Driven two-photon Jaynes–Cummings model: bounds on ⟨σz⟩

A doublet (σz = ±1, σ₊ = σ₋† = |↑⟩⟨↓|) couples to an untruncated oscillator a. In units of a's quantum,
H = a†a + 0.1σz + 0.1(a²σ₊ + a†²σ₋) + 0.25(σ₊ + σ₋).
Enclose ⟨σz⟩ in the lowest of the states that H connects to |0,↓⟩ (no quanta).

Bounds are rounded outwards (lower ones down, upper ones up), and pivots are rounded down. Widths come from the printed numbers.

a²σ₊ annihilates |0,↓⟩, and σ₊ and a†²σ₋ alternately generate |0,↓⟩, |0,↑⟩, |2,↓⟩, |2,↑⟩, |4,↓⟩, …. In this chain d(n) = ⟨n|H|n⟩ and β(n) = ⟨n−1|H|n⟩², counting sites from 0.
|2j,↓⟩: d(2j) = 2j − 0.1, β(2j) = 0.01(2j)(2j−1).
|2j,↑⟩: d(2j+1) = 2j + 0.1, β(2j+1) = 0.0625.
Thus d = −0.1, 0.1, 1.9, 2.1, 3.9, 4.1, 5.9, 6.1, … and β = 0, 0.0625, 0.02, 0.0625, 0.12, 0.0625, 0.3, 0.0625, ….

The lowest state is a trial state for H + εσz, whose lowest level therefore obeys E(ε) ≤ E(0) + ε⟨σz⟩. So E(0) is needed from above, and E(±ε) from below. The state ψ = (20, −14, 1) has Σψ² = 597 and Σdψ² = −40 + 19.6 + 1.9 = −18.5, and the links subtract 2(280√0.0625 + 14√0.02) ≥ 143.959, so ⟨H⟩ ≤ (−18.5 − 143.959)/597 ≤ −0.2721. Its own value of σz, (−400 + 196 − 1)/597 ≈ −0.343, is no bound.

For ε = 0.05, d(2j) = 2j − 0.15 and d(2j+1) = 2j + 0.15. For any weight q > 0, a link can lower the energy by at most qψ(n)² + (β/q)ψ(n−1)², by a completed square. So H ≥ diag R, with R(n) = d(n) − q(n) − β(n+1)/q(n+1) and q(0) = 0. The weights q(2j) = 0.8(2j) and q(2j+1) = 2 give
R(2j) = 2j − 0.15 − 0.8(2j) − 0.03125 = 0.4j − 0.18125,
R(2j+1) = 2j + 0.15 − 2 − 0.0125(2j+1) = 1.975j − 1.8625.
Beyond site 3, R(n) ≥ R(4) = 0.61875 ≥ x = −0.294, so there the pivots of H − x, eliminated inwards by p(n) = d(n) − x − β(n+1)/p(n+1), are at least q(n). From q(4) = 3.2, rounding down:
p(3): 2.444 − 0.12/3.2 → 2.4065
p(2): 2.144 − 0.0625/2.4065 → 2.118
p(1): 0.444 − 0.02/2.118 → 0.4345
p(0): 0.144 − 0.0625/0.4345 → 0.0001
All are positive, so E(0.05) ≥ −0.294.

For ε = −0.05, d(2j) = 2j − 0.05 and d(2j+1) = 2j + 0.05. The same q gives R(2j) = 0.4j − 0.08125 and R(2j+1) = 1.975j − 1.9625. Beyond site 3, R(n) ≥ R(4) = 0.71875 ≥ x = −0.2588, and from q(4) = 3.2:
p(3): 2.3088 − 0.12/3.2 → 2.2713
p(2): 2.2088 − 0.0625/2.2713 → 2.1812
p(1): 0.3088 − 0.02/2.1812 → 0.2996
p(0): 0.2088 − 0.0625/0.2996 → 0.0001
So E(−0.05) ≥ −0.2588.

Hence ⟨σz⟩ ≥ (−0.294 + 0.2721)/0.05 = −0.438 and ⟨σz⟩ ≤ (−0.2721 + 0.2588)/0.05 = −0.266. With more digits in the energies:
last site kept | ε | lower | upper | width/range of σz
1 | ±0.1 | −0.54 | −0.12 | 0.21
1 | ±0.01 | −0.77 | 0.07 | 0.42
1 | ±0.001 | −4.35 | 3.65 | 4.0
3 | ±0.1 | −0.50 | −0.17 | 0.17
3 | ±0.01 | −0.374 | −0.340 | 0.017
3 | ±0.001 | −0.3595 | −0.3549 | 0.0023
5 | ±0.1 | −0.50 | −0.17 | 0.17
5 | ±0.01 | −0.374 | −0.340 | 0.017
5 | ±0.001 | −0.3589 | −0.3555 | 0.0017

The curvature −E″(0) ≈ 3.2 adds about 3.2|ε| to the width at small ε, while errors in the energies are divided by |ε|. From the row with last site 5 and ε = ±0.001, −0.3589 ≤ ⟨σz⟩ ≤ −0.3555.